Weighted cluster bounds for the extended Hubbard model on the dice lattice at n = 1/2

Spin-½ electrons move on an infinite two-dimensional lattice with sites A, B and C in each cell. Each cell's bonds, with the far end's cell offset in brackets, are A–B, B–A(1,0), C–A(1,0), B–A(0,1), C–A(0,1), C–A(1,1). Coordination numbers are 6 for A, and 3 for B and C.

  H = Σ_bonds [−t T_ij + V n_i n_j] + Σ_sites U d_i,

with T_ij = Σ_σ (c†_iσ c_jσ + h.c.), n_i = n_i↑ + n_i↓ and d_i = n_i↑ n_i↓. Here t = 1, V = 2 and U = 2. There are n = 1/2 electrons per site, or 3/2 per cell, and e is the ground-state energy per site. How well do clusters of 2 to 8 sites bound e from below?

Bounds are rounded outwards (lower ones down, upper ones up), and levels are rounded down unless marked “about”. Unless stated otherwise, gaps and percentages come from the printed numbers.

Single bonds. Sharing each site's terms equally among its bonds writes H as a sum of two-site operators h.
  6 per cell (1 = A, 2 = B): h = −T_12 + 2 n_1 n_2 + (1/3) d_1 + (2/3) d_2. Its covalent and two ionic singlets form [[2, −√2, −√2], [−√2, 1/3, 0], [−√2, 0, 2/3]]. With N = 0 to 4 electrons the lowest levels are 0, −1, −0.8995, 4.5 − (1/6)√37 ≥ 3.4862 and 9.
The minima add, so e ≥ 6 × (−1)/3 = −2.0000.

Upper bounds come from trial states. Uncorrelated sites, filled at random so as to minimize just the on-site terms, have energy 1. A Hartree–Fock state in a tripled cell (local spins up to 0.37, hardly any net spin, densities that differ by up to 0.52 on equivalent sites) gives e ≤ −0.3798. Separate strips holding 5/6 of the bonds, in matrix-product states of bond dimension 120, give e ≤ −0.3633. Large domains of trial states with densities 1/3 and 2/3 give e ≤ −0.4206. A gap is the distance from a lower bound to −0.4206, relative to the energy 1 + 0.4206 = 1.4206 gained over the uncorrelated sites.

Anderson's clusters. Averaging a ground state over the lattice's symmetries keeps its energy and gives equivalent terms equal means. The equivalent sites are B ~ C. So if a cluster operator h has the same total coefficient, for each type of term, as one cell of H − μ Σ n_i, then 3e − 1.5μ = ⟨h⟩, which is at least the lowest level λ of h over all sectors of particle number and Sᶻ. Each bound has its own best μ, and a cluster's means refer to a mixture of the lowest states of h with the right density. The table gives the lower bound on e when each total is shared equally, and when the shares are optimized. Sites are named by position, so B10 is site B of cell (1,0).
row | sites | shape | bonds | largest sector | equal weights | optimized | gap | seconds
(a) | B00 C00 A01 | path | 2 | 9 | −1.5593 | −1.5593 | 80% | <0.1
(b) | A00 B00 A01 | path | 2 | 9 | −1.5006 | −1.5006 | 76% | <0.1
(c) | B00 C00 A01 A10 | 4-ring | 4 | 36 | −1.4342 | −1.4342 | 71% | <0.1
(d) | A00 B00 A01 A10 | star | 3 | 36 | −1.3908 | −1.3908 | 68% | <0.1
(e) | B00 C00 A01 B01 A10 | 4-ring, one dangling site | 5 | 100 | −1.2026 | −1.1590 | 52% | 0.1
(f) | A00 B00 C00 A01 A10 | 4-ring, one dangling site | 5 | 100 | −1.2358 | −1.2102 | 56% | 0.2
(g) | B00 C00 A01 B01 A10 A11 | two 4-rings | 7 | 400 | −1.0792 | −0.9724 | 39% | 0.4
(h) | A00 B00 C00 A01 A10 A11 | 4-ring, two dangling sites | 6 | 400 | −1.1435 | −1.1311 | 50% | 0.3
(i) | B00 C00 A01 B01 A10 B10 A11 | three 4-rings | 9 | 1225 | −0.8621 | −0.8399 | 30% | 1
(j) | A00 B00 C00 A01 B01 A10 A11 | two 4-rings, one dangling site | 8 | 1225 | −1.0654 | −0.9534 | 38% | 2
(k) | B00 C00 A01 B01 C01 A10 B10 A11 | three 4-rings, one dangling site | 10 | 4900 | −0.8899 | −0.8116 | 28% | 8
(l) | A00 B00 C00 A01 B01 A02 A10 A11 | two 4-rings, two dangling sites | 9 | 4900 | −1.0532 | −0.9350 | 36% | 7
With equal weights (k) and (l) each lose to some smaller cluster. Optimized, (i) with 7 sites beats every equal-weight row. At equal size, optimized (d) beats (c) despite having fewer bonds.

Number the sites as listed, from 1. Row (e) has bonds 13 15 23 25 34. Its optimized weights, at μ = 1.68, round to
  h = −2.7(T_13 + T_23)/2 − 1.66(T_15 + T_25)/2 − 1.64 T_34 + 2.05 d_3 − 0.05 d_5 + 3.88(d_1 + d_2)/2 + 0.12 d_4 + 6.68(n_1 n_3 + n_2 n_3)/2 + 3.1(n_1 n_5 + n_2 n_5)/2 + 2.22 n_3 n_4 − 1.06 n_3 − 0.62 n_5 − 3.23(n_1 + n_2)/2 − 0.13 n_4.
With 0, 1, 2, … electrons the lowest levels are about 0.00, −3.83, −5.994, −5.999, −6.005, −5.15, −4.30, 1.38, 7.32, 24.55, 43.92. The proved minimum gives e ≥ [−6.0049 + 1.68 × 1.5]/3 ≥ −1.1617. A separate certificate, not shown, has less rounded coefficients, and its own minimum over all particle numbers gives −1.1590.

Row (g) has bonds 13 15 23 25 26 34 46. Its optimized weights, at μ = 1.3, round to
  h = −2.42(T_13 + T_34)/2 − 0.9(T_15 + T_46)/2 − 1.02 T_23 − 1.66(T_25 + T_26)/2 + 2.4 d_3 − 0.4(d_5 + d_6)/2 + 0.86(d_1 + d_4)/2 + 3.14 d_2 + 4.36(n_1 n_3 + n_3 n_4)/2 + 0.83(n_1 n_5 + n_4 n_6)/2 + 3.62 n_2 n_3 + 3.19(n_2 n_5 + n_2 n_6)/2 − 0.89 n_3 − 0.41(n_5 + n_6)/2 − 0.83(n_1 + n_4)/2 − 1.77 n_2.
The levels are about 0.00, −3.23, −4.867, −4.868, −4.868, −4.68, −4.22, −2.23, −0.62, 4.66, 12.66, 28.15, 46.20. The proved minimum gives e ≥ [−4.8681 + 1.3 × 1.5]/3 = −0.9727. A separate certificate with less rounded coefficients gives −0.9724.

Row (i) has bonds 13 15 23 25 27 34 47 56 67. In its certificate, at μ = 1.42, h is the sum over rows of the coefficient times the average of the operators.
operators | equal share | mean at equal shares (uncertified) | optimized coefficient, rounded
T_ij, total −6:
  T_13, T_15, T_34, T_47, T_56, T_67 | 2/3 | 0.68 | −4.39
  T_23, T_25, T_27 | 1/3 | 0.62 | −1.61
d_i on B and C, total 4:
  d_1, d_4, d_6 | 3/4 | 0.04 | 1.72
  d_2 | 1/4 | 0.03 | 2.28
n_i n_j, total 12:
  n_1 n_3, n_1 n_5, n_3 n_4, n_4 n_7, n_5 n_6, n_6 n_7 | 2/3 | 0.11 | 6.57
  n_2 n_3, n_2 n_5, n_2 n_7 | 1/3 | 0.08 | 5.43
n_i on B and C, total −2.84:
  n_1, n_4, n_6 | 3/4 | 0.60 | −0.88
  n_2 | 1/4 | 0.43 | −1.96
The terms that leave no choice add 2(d_3 + d_5 + d_7)/3 − 1.42(n_3 + n_5 + n_7)/3.
The levels are about 0.00, −2.65, −4.29, −4.649, −4.650, −4.38, −4.05, −3.66, −2.99, 4.41, 11.68, 18.70, 24.66, 34.01, 45.48. The proved minimum gives e ≥ [−4.6499 + 1.42 × 1.5]/3 ≥ −0.8400. A separate certificate with less rounded coefficients gives −0.8399. Equal weights let ⟨n_1⟩ exceed ⟨n_2⟩ by 0.17, and the optimum brings both to about 0.55.

Reweighting (i) gains 0.0222, or 5.0% of its gap at equal weights. By the unrounded bounds of separate runs, reweighting only n_i gives 41% of that gain, only n_i n_j gives 21%, only T_ij gives 7% and only d_i gives under 1%. Reweighting all but n_i gives 23%, all but n_i n_j gives 81%, all but T_ij gives 87% and all but d_i gives 70%.

The gap 0.4193 of (i) splits among the terms of H by the difference of their uncertified means:
term | coefficient per site | mean in the bound | in the best trial state | part of the gap
T_ij | −2 | 0.6555 | 0.3909 | 0.529
d_i on A | 2/3 | 0.0492 | 0.0254 | −0.016
d_i on B and C | 4/3 | 0.0415 | 0.0241 | −0.023
n_i n_j | 4 | 0.0958 | 0.0780 | −0.071

Result: −0.8116 ≤ e ≤ −0.4206, a gap of 28%. The lower bound comes from row (k), by a separate certificate that is not shown. The best single-domain mean-field energy found, −0.3798, is too high by 0.0408 to 0.4318.